Heat-bath dynamics of the Lifson–Roig helix–coil model

Each residue of an infinite chain is coil (c) or helical (h). A configuration's weight has a factor 2 for each h between two h's and 1/5 for each h that is next to a c. At rate 1 each site is redrawn given all the others. Bound the generator's gap Δ in equilibrium.

All bounds are rounded outwards (lower ones down, upper ones up). The percentage width comes from the printed bounds.

Minus the generator is H = Σhᵢ, with projectors hᵢ = 1 − (conditional average over site i). In each context, with a dot for that site, the odds of c:h are
5:1 in cc·cc cc·ch cc·hc ch·cc ch·ch hc·cc hc·ch hc·hc
1:2 in cc·hh ch·hc hc·hh hh·cc hh·ch
1:20 in ch·hh hh·hc
1:200 in hh·hh

Path coupling gives Δ ≥ κ if a one-site difference between two copies always heals faster, by κ, than it spreads. It spreads to a neighbour at the difference of that neighbour's two flip rates. The worst contexts, one for each net rate:
context | healing rate | spreading rates at offsets −2,−1,1,2 | net
cchh·hhhc | 1 | 1/2, 11/14, 22/67, 2/7 | −422/469
ccch·hccc | 1 | 1/2, 1/2, 1/2, 1/2 | −1
cchh·hchc | 1 | 1/2, 11/14, 1/2, 2/7 | −15/14
ccch·hhcc | 1 | 1/2, 1/2, 11/14, 1/2 | −9/7
cchh·hhcc | 1 | 1/2, 11/14, 11/14, 1/2 | −11/7
So it fails.

H² is H plus anticommutators, and only nearby ones can be negative. They obey {hᵢ,hⱼ} ≥ −c(hᵢ + hⱼ), with c the largest canonical correlation below 1 between the two sites, given the rest. The leading cases at each distance, one for each nonzero value:
context | joint weights | c²
cc··hc | [[5,1], [1,2]] | 9²/(6·3·6·3) = 1/4
cc··hh | [[5,10], [1,20]] | 90²/(15·21·6·30) = 1/7
ch··hc | [[5,1], [1,20]] | 99²/(6·21·6·21) = 121/196
ch··hh | [[5,10], [1,200]] | 990²/(15·201·6·210) = 121/469
hh··hh | [[1,2], [2,400]] | 396²/(3·402·3·402) = 0.108
cc·h·cc | [[5,1], [1,2]] | 9²/(6·3·6·3) = 1/4
cc·h·hc | [[5,10], [1,20]] | 90²/(15·21·6·30) = 1/7
cc·h·hh | [[5,100], [1,200]] | 900²/(105·201·6·300) = 10/469
ch·h·hc | [[1,2], [2,40]] | 36²/(3·42·3·42) = 4/49
ch·h·hh | [[1,20], [2,400]] | 360²/(21·402·3·420) = 40/3283
hh·h·hh | [[1,20], [20,4000]] | 3600²/(21·4020·21·4020) = 0.00182
So c ≤ 11/14 and 1/2 at distances 1 and 2: H² ≥ (1 − 2Σc)H has coefficient −11/7 and fails.

The transfer matrix on cc, ch, hc, hh is [[5,5,0,0], [0,0,1,1], [5,5,0,0], [0,0,1,10]]/5. From x(25x³ − 75x² + 45x + 9) = 0 its top eigenvalue is 2.021, with left vector (1, 1, 1.021, 9.324) and right (1, 1.021, 1, 9.324). Unrounded, these give P(ccc) = 0.0055, P(cch) = 0.0056, P(chc) = 0.0011, P(chh) = 0.0103, P(hcc) = 0.0056, P(hch) = 0.0057, P(hhc) = 0.0103, P(hhh) = 0.9559.

Upper bounds. A test function Σₓe^(ikx)uₓ gives Δ ≤ f/S, its Dirichlet form over its variance, per site. Below, [w] is 1 where the string w occurs and 0 elsewhere. For u = [c] at k = 0, f sums probability × rate × |change|² over one direction of each move that contributes: c(h→c)c 0.00110 × 5/6 × 1; c(h→c)hc 0.000109 × 5/6 × 1; c(h→c)hh 0.0101 × 1/3 × 1; ch(h→c)c 0.000109 × 5/6 × 1; ch(h→c)hc 0.000108 × 1/3 × 1; ch(h→c)hh 0.0100 × 1/21 × 1; hh(h→c)c 0.0101 × 1/3 × 1; hh(h→c)hc 0.0100 × 1/21 × 1; hh(h→c)hh 0.936 × 1/201 × 1. S is the Fourier sum of the covariances at all distances, and both come from unrounded values. The best few distinct bounds from each length of string, with k the best multiple of π/2 or π/3 for each u:
u | mean | covariance at distance 0, 1, … | k | S | f | Δ ≤
[c] | 0.0225 | 0.0220, 0.0106, 0.00609 | 0 | 0.0709 | 0.0135 | 0.191
[cc] | 0.0111 | 0.0110, 0.00537, 0.00260 | 0 | 0.0337 | 0.0106 | 0.315
[hh] | 0.966 | 0.0327, 0.0224, 0.0123 | 0 | 0.134 | 0.0295 | 0.221
[ccc] | 0.00550 | 0.00547, 0.00269, 0.00132 | 0 | 0.0164 | 0.00752 | 0.459
[hhh] | 0.956 | 0.0421, 0.0320, 0.0219 | 0 | 0.205 | 0.0525 | 0.257
[hhhh] | 0.946 | 0.0513, 0.0412, 0.0313, 0.0215 | 0 | 0.293 | 0.0843 | 0.288
Optimizing u on 3, 4, 5, 7, 9 sites (4, 8, 16, 64, 256 parameters, 0.4 s) gives Δ ≤ 0.187, 0.181, 0.177, 0.173, 0.172 at k = 0.

Lower bounds. Let εₘ be the least nonzero level of m consecutive terms with the worst fixed boundary. Terms more than 2 apart commute, so their products are ≥ 0, and ‖h‖ ≤ 1. Squaring the block and adding its translates, as Knabe did, then gives Δ ≥ (mεₘ − 2²)/(m − 2), which no length below makes positive. A semidefinite program also finds a γ for which H² − γH splits into positive m-term pieces and positive distant products, so Δ ≥ γ.
m | largest matrix | εₘ ≥ | that boundary | unknowns in the program | γ | seconds
3 | 8 | 0.1874 | ch…hc | 96 | fails (≈ −0.0098) | 0.03
4 | 16 | 0.1569 | ch…hc | 448 | 0.0165 | 0.1
5 | 32 | 0.1414 | cc…hc | 1920 | 0.0546 | 2
6 | 64 | 0.1248 | cc…hc | 7936 | 0.0817 | 82
7 | 128 | 0.1113 | cc…cc | – | not run | 0.1
8 | 256 | 0.0988 | cc…cc | – | not run | 0.6

So 0.0817 ≤ Δ ≤ 0.172, a width of 53% of the upper bound.